Ising model on the stuffed honeycomb lattice, with J₁, J₁′, J₂, J₂′, J₃ and J₃′

The infinite stuffed honeycomb lattice consists of the integer points (x, y), of type A where x − y is divisible by 3 and B elsewhere, with metric R² = x² + xy + y². Each site has a spin σ = ±1, and H = Σ J σᵢσⱼ, counting each pair once, with couplings labelled by symmetry class.

class | R² | example | pairs per site
1 | 1 | (0,0) to (1,0), A–B | 2
1′ | 1 | (1,0) to (0,1), B–B | 1
2 | 3 | (2,0) to (0,1), B–B | 2
2′ | 3 | (0,0) to (1,1), A–A | 1
3 | 4 | (0,0) to (2,0), A–B | 2
3′ | 4 | (−1,0) to (1,0), B–B | 1

Bound the ground-state energy per site, E₀, for (J₁, J₁′, J₂, J₂′, J₃, J₃′) = (−10, 10, 4, −6, −1, −5) and (20, 20, 6, 5, 2, 6).

With spatial averages C = ⟨σᵢσⱼ⟩, the energy per site is E = 2J₁C₁ + J₁′C₁′ + 2J₂C₂ + J₂′C₂′ + 2J₃C₃ + J₃′C₃′. An inequality that holds in every state of a small cluster can be averaged over all the cluster's symmetry images. That makes it a linear constraint on these moments in any configuration, periodic or not. Below, a, b, c, … are the values on a cluster's sites, in order, and brackets give the classes of their pairs. Each step adds a constraint that the last optimum violates, and minimizes E again. The steps were picked from a wider search, with the final certificate known.

For (−10, 10, 4, −6, −1, −5), E = −20C₁ + 10C₁′ + 8C₂ − 6C₂′ − 2C₃ − 5C₃′. Term by term, E ≥ −51 at the moments (C₁, C₁′, C₂, C₂′, C₃, C₃′) = (1, −1, −1, 1, 1, 1).
On the equilateral triangle a (0,0), b (1,0), c (0,1) [ab, ac in class 1; bc in 1′], ⟨(b+c−a)²⟩ = 3 − 4C₁ + 2C₁′ ≥ 1, as the sum is odd, so L₁ = 1 − 2C₁ + C₁′ ≥ 0. It was −2 at the last optimum; now linear programming gives E ≥ −31 at (1, 1, −1, 1, 1, 1).
On the equilateral triangle a (2,0), b (0,1), c (1,2) [all pairs in class 2], (a+b+c)² ≥ 1 gives L₂ = 1 + 3C₂ ≥ 0. It was −2; now E ≥ −77/3 at (1, 1, −1/3, 1, 1, 1).
On (0,0), (2,0), (0,1) [ac in 1; bc in 2; ab in 3], (b+c−a)² ≥ 1 gives L₃ = 1 − C₁ + C₂ − C₃ ≥ 0. It was −4/3; now E ≥ −25 at (0, −1, −1/3, 1, 2/3, 1).
On (−1,0), (1,0), (0,1) [bc in 1′; ac in 2; ab in 3′], (b+c−a)² ≥ 1 gives L₄ = 1 + C₁′ − C₂ − C₃′ ≥ 0. It was −2/3; now E ≥ −73/3 at (1/3, −1/3, −1/3, 1, 1/3, 1).
On a (1,−1), b (0,0), c (1,0), d (2,0), e (0,1) [ab, bc, be in 1; ac, cd, ce in 1′; ad, ae, de in 2; bd in 3], ⟨(a−b+c+d+e)²⟩ = 5 − 6C₁ + 6C₁′ + 6C₂ − 2C₃ ≥ 1, so L₅ = 2 − 3C₁ + 3C₁′ + 3C₂ − C₃ ≥ 0. It was −4/3; now E ≥ −71/3 at (2/3, 1/3, −1/3, 1, 0, 1).
On (−1,0), (0,0), (0,1) [ab, bc in 1; ac in 2], (a−b+c)² ≥ 1 gives L₆ = 1 − 2C₁ + C₂ ≥ 0. It was −2/3; now E ≥ −22 at (1/2, 0, 0, 1, 1/2, 1).
The certificate is E + 22 = (19/4)L₁ + (1/4)L₃ + (7/4)L₅ + (5/2)L₆ + 6(1 − C₂′) + 5(1 − C₃′), in which no term is negative. From above, a search of periodic cells suggests σ = +1 only at (0,1), (2,1), with periods (2,2), (−2,4) (12-site 2×2 cell). Per cell 6 of 24, 6 of 12, 12 of 24, 0 of 12, 6 of 24 and 0 of 12 pairs are antiparallel, which matches the optimum, so E₀ = −22.
Relative to the ordering energy (a uniformly random configuration’s energy minus this one’s), 22, the gap went 132%, 41%, 17%, 14%, 11%, 7.6%, 0, and dropping one constraint reopens it to 0.51% (L₃), 11% (L₅) or 7.6% (L₆). Dropping just L₁ costs nothing. For general couplings the multipliers are (J₁′ − 3J₁ − 6J₂ − 3J₃)/4 on L₁, (−J₁ − J₁′ − 2J₂ − 9J₃)/4 on L₃, (J₁ + J₁′ + 2J₂ + J₃)/4 on L₅, (2J₂ + 3J₃ − J₁ − J₁′)/2 on L₆, −J₂′ on (1 − C₂′) and −J₃′ on (1 − C₃′). Varying J₃′ alone, the proof holds for J₃′ ≤ 0.

For (20, 20, 6, 5, 2, 6), E = 40C₁ + 20C₁′ + 12C₂ + 5C₂′ + 4C₃ + 6C₃′. With L₁ to L₆, E ≥ −79 at (−1, −1, −1/3, −1, −1, −1).
On the sites of L₁, (a+b+c)² ≥ 1 gives L₇ = 1 + 2C₁ + C₁′ ≥ 0. It was −2; now E ≥ −39 at (−1, 1, −1/3, −1, −1, −1).
On (0,0), (2,0), (0,2) [ab, ac in 3; bc in 3′], (a+b+c)² ≥ 1 gives L₈ = 1 + 2C₃ + C₃′ ≥ 0. It was −2; now E ≥ −35 at (−1, 1, −1/3, −1, 0, −1).
On a (0,−1), b (−1,0), c (0,0), d (1,0), e (0,1) [ac, bc, cd, ce in 1; ab, de in 1′; ad, be in 2; ae, bd in 3′], ⟨(a+b+c+d+e)²⟩ = 5 + 8C₁ + 4C₁′ + 4C₂ + 4C₃′ ≥ 1, so L₉ = 1 + 2C₁ + C₁′ + C₂ + C₃′ ≥ 0. It was −4/3; now E ≥ −89/3 at (−1, 1, −1/3, −1, −2/3, 1/3).
On a (2,−1), b (0,0), c (1,0), d (2,0), e (0,1), f (1,1) [ac, ad, bc, be, cf, df, ef in 1; cd, ce in 1′; de in 2; ab, af, bf in 2′; ae, bd in 3], ⟨(a+b+2c+d+e+f)²⟩ = 9 + 20C₁ + 8C₁′ + 2C₂ + 6C₂′ + 4C₃ ≥ 1, so L₁₀ = 4 + 10C₁ + 4C₁′ + C₂ + 3C₂′ + 2C₃ ≥ 0. It was −20/3; now E ≥ −1733/81 at (−4/27, −19/27, −1/3, 53/81, −2/3, 1/3).
On a (1,0), b (2,0), c (0,1), d (1,1), e (0,2) [ad, bd, cd, de in 1; ab, ac, ce in 1′; ae, bc in 2; be in 3′], ⟨(a+b+c+d+e)²⟩ = 5 + 8C₁ + 6C₁′ + 4C₂ + 2C₃′ ≥ 1, so L₁₁ = 2 + 4C₁ + 3C₁′ + 2C₂ + C₃′ ≥ 0. It was −28/27; now E ≥ −59/3 at (−2/3, 1/3, −1/3, 1, −2/3, 1/3).
On a (1,0), b (2,0), c (0,1), d (1,1), e (2,1), f (0,2) [ad, bd, cd, de, df in 1; ab, ac, be, cf in 1′; ae, af, bc, ef in 2; bf, ce in 3′], ⟨(a+b+c+2d+e+f)²⟩ = 9 + 20C₁ + 8C₁′ + 8C₂ + 4C₃′ ≥ 1, so L₁₂ = 2 + 5C₁ + 2C₁′ + 2C₂ + C₃′ ≥ 0. It was −1; now E ≥ −53/3 at (−1/3, −1/3, 1/3, 1/3, −1/3, −1/3).
The certificate is E + 53/3 = (1/3)L₇ + (1/3)L₈ + L₉ + (5/3)L₁₀ + (8/3)L₁₁ + 2L₁₂. Take σ = −1 only where x − y ≡ 0, 1 mod 4 (12-site cell). Per cell 16 of 24, 8 of 12, 8 of 24, 4 of 12, 16 of 24 and 8 of 12 pairs are antiparallel, which matches the optimum, so E₀ = −53/3.
Relative to the ordering energy, 53/3, the gap went 347%, 121%, 98%, 68%, 21%, 11%, 0, and dropping one constraint reopens it to 0.94% (L₇), 2.5% (L₈), 1.9% (L₉), 53% (L₁₀), 13% (L₁₁) or 11% (L₁₂). As C₁′ = −1/3 + (1/3)L₇ + (2/3)L₁₁ − (2/3)L₁₂, any configuration within ε of E₀ has −1/3 − (1/3)ε ≤ C₁′ ≤ −1/3 + ε.

The searches whose results were kept took 0.02 s, with candidate clusters and inequalities already listed.